Bounds on ground-state correlations in the pair-hopping model on the dimerized zigzag ladder at n = 5/6

Spin-½ electrons move on an infinite one-dimensional lattice with sites A and B in each cell. Each cell's bonds, with the far end's cell offset in brackets, are of three types:
  α (strong): A–B, with t = 1, W = 1
  β (weak): B–A(1), with t = 0.8, W = 0.64
  γ (second neighbours): A–A(1), B–B(1), with t = 0.25, W = 0.06
Each site has four bonds.

  H = Σ_bonds [−t T_ij − W P_ij] + Σ_sites U d_i,

with T_ij = Σ_σ (c†_iσ c_jσ + h.c.), n_i = n_i↑ + n_i↓, d_i = n_i↑ n_i↓ and P_ij = c†_i↑ c†_i↓ c_j↓ c_j↑ + h.c. Here U = 4. There are n = 5/6 electrons per site, or 5/3 per cell, and e is the ground-state energy per site. What can be proved about ⟨d(A0)⟩ and ⟨T(B0,A1)⟩ and about other local means, in any ground state averaged over the translations and point symmetries of H? Sites are named by position, so B1 is site B of cell 1.

Bounds and proved ranges are rounded outwards (lower ends down, upper ends up). Percentages and ratios come from the printed numbers.

Averaging also over spin rotations changes none of the means bounded here. The state's expectation values (moments) have the given density, and obey four more kinds of constraint. Minimizing and maximizing a mean over all symmetric moments that do so is a semidefinite program, whose dual certifies the range.

Positivity: ⟨O†O⟩ ≥ 0 for every O on one bond, and for all linear combinations of the following. Operators are taken from windows: those of radius 0 to 3, counted in bonds, around the sites A0 B0 A1 hold 3, 7, 11 and 15 sites. The largest supplies c_i; b_i. That of radius 0 supplies S_i; {n_i, n_i²}; c_i c_i; c†_i c_j; c_i c_j; ñ_i c_j; S_i c_j; c†_i c_j c_j; S_i S_j. Here a pair i, j is a bond; ñ_i = n_i − 1; b_iσ = (2n_i,−σ − 1)c_iσ; S is the spin. Adjoints and all spin components are included. Positivity is also imposed for all O on the sites A0 B0 A1 B1. These involve 823 moments and give e ≥ −0.8416.

Energy: a ground state lies below every trial state. Uncorrelated sites, filled at random so as to minimize just the on-site terms, have energy 0. A Hartree–Fock state in a quadrupled cell (local spins up to 0.21, hardly any net spin) gives e ≤ −0.6747. Matrix-product states of bond dimension 16, 40 and 100 give e ≤ −0.7997, −0.8067 and −0.8078. So the moments' energy is held below −0.8078.

Stationarity: ⟨[H, O]⟩ = 0 for every number-conserving O. A search among O of low degree gave four independent equations with no new moments, raising the bound to −0.8414. An example follows. We write X_ij = Σ_σ (c†_iσ c_jσ + h.c.) n_i,−σ and R_kij = c†_k↑ c†_k↓ (c_i↓ c_j↑ + c_j↓ c_i↑) + h.c.
O = Σ_σ c†_iσ c_jσ − h.c., with i = A2, j = A1, gives after merging equivalent terms
  −0.8⟨T(A1,B1)⟩ − 4.06⟨X(A1,A2)⟩ + 4.06⟨X(A2,A1)⟩ − ⟨T(A1,B2)⟩ + ⟨T(B1,A2)⟩ + 0.8⟨T(B0,A2)⟩ + 0.36⟨R(B1,A1,A2)⟩ − ⟨R(B2,A1,A2)⟩ + 0.06⟨R(A0,A1,A2)⟩ − 0.06⟨R(A2,A0,A1)⟩ + 0.64⟨R(B0,A1,A2)⟩ = 0.
From the best trial state's unrounded means these terms are about −1.003, −0.446, 0.483, 0.181, 0.903, −0.204, 0.084, 0.021, −0.001, 0.001 and −0.019, which cancel to three decimals. Without stationarity, the moments found at the lowest and highest ⟨d(A0)⟩ make it 0.08 and 0.01.

Stability: the state is a ground state of H − μN for some chemical potential μ, so ⟨O†[H − μN, O]⟩ ≥ 0. This is imposed for linear combinations of one-site operators from the window of radius 0. Since μ is unknown, they have to conserve N. For Hermitian O it is the sum rule ⟨[O, [H, O]]⟩ ≥ 0:
  O = n(A1) gives ⟨T(A1,B1)⟩ + 4⟨P(A1,B1)⟩ + 0.5⟨T(A1,A2)⟩ + 0.48⟨P(A1,A2)⟩ + 0.8⟨T(B0,A1)⟩ + 2.56⟨P(B0,A1)⟩ ≥ 0;
  O = Sᶻ(A1) gives 0.25⟨T(A1,B1)⟩ + 0.125⟨T(A1,A2)⟩ + 0.2⟨T(B0,A1)⟩ ≥ 0.

The table has the proved ranges as constraints are added, and then as some are weakened again.
constraints | ⟨d(A0)⟩ | ⟨T(B0,A1)⟩ | seconds
single bonds and energy | 0.0070 to 0.3310 | −0.341 to 1.667 | 0.1
positivity and energy | 0.0472 to 0.1219 | 0.652 to 1.250 | 6
+ stationarity | 0.0640 to 0.1026 | 0.751 to 1.133 | 7
+ stability | 0.0640 to 0.1026 | 0.751 to 1.133 | 6
all four, with the mean-field ceiling −0.6747 | 0.0375 to 0.1396 | 0.372 to 1.375 | 6
no energy ceiling | 0.0000 to 0.4167 | −0.514 to 1.613 | 5
no energy ceiling and no stability | 0.0000 to 0.4167 | −1.617 to 1.613 | 4
For ⟨d(A0)⟩, stationarity narrows the range by 48%. With no ceiling it is 11 times as wide. For ⟨T(B0,A1)⟩, stationarity narrows the range by 36%. With no ceiling it is 5.6 times as wide, and there stability cuts 34% of the range.

With all constraints, the proved ranges are these, beside uncertified values.
mean | bonds apart | proved range | best trial state | mean field
⟨d(A0)⟩ | 0 | 0.0640 to 0.1026 | 0.0858 | 0.1311
⟨T(B0,A1)⟩ | 1 | 0.751 to 1.133 | 0.903 | 0.919
⟨T(A0,A1)⟩ | 1 | 0.231 to 0.449 | 0.306 | 0.311
⟨T(A0,B0)⟩ | 1 | 1.022 to 1.381 | 1.254 | 1.248
⟨S(B0)·S(A1)⟩ | 1 | −0.327 to −0.043 | −0.161 | −0.106
⟨S(A0)·S(B0)⟩ | 1 | −0.350 to −0.156 | −0.289 | −0.176
⟨S(A0)·S(A1)⟩ | 1 | −0.126 to 0.084 | 0.014 | −0.009
⟨n(A0) n(B0)⟩ | 1 | 0.513 to 0.610 | 0.558 | 0.494
⟨n(A0) n(A1)⟩ | 1 | 0.597 to 0.740 | 0.677 | 0.681
⟨n(B0) n(A1)⟩ | 1 | 0.545 to 0.681 | 0.619 | 0.584
⟨P(A0,B0)⟩ | 1 | 0.092 to 0.158 | 0.127 | 0.191
⟨P(B0,A1)⟩ | 1 | 0.027 to 0.131 | 0.070 | 0.103
⟨P(A0,A1)⟩ | 1 | −0.037 to 0.065 | 0.010 | 0.013

The sign of the spin correlation is antiferromagnetic for ⟨S(B0)·S(A1)⟩ and ⟨S(A0)·S(B0)⟩, and left open for ⟨S(A0)·S(A1)⟩. The ranges prove, for instance, ⟨T(B0,A1)⟩ > ⟨T(A0,A1)⟩, ⟨T(A0,B0)⟩ > ⟨T(A0,A1)⟩, ⟨S(A0)·S(A1)⟩ > ⟨S(A0)·S(B0)⟩ and ⟨P(A0,B0)⟩ > ⟨P(A0,A1)⟩. They exclude the mean-field value of ⟨d(A0)⟩, ⟨n(A0) n(B0)⟩ and ⟨P(A0,B0)⟩. The energy itself is known to 4.2% of the 0.8078 gained over the uncorrelated sites: −0.8414 ≤ e ≤ −0.8078.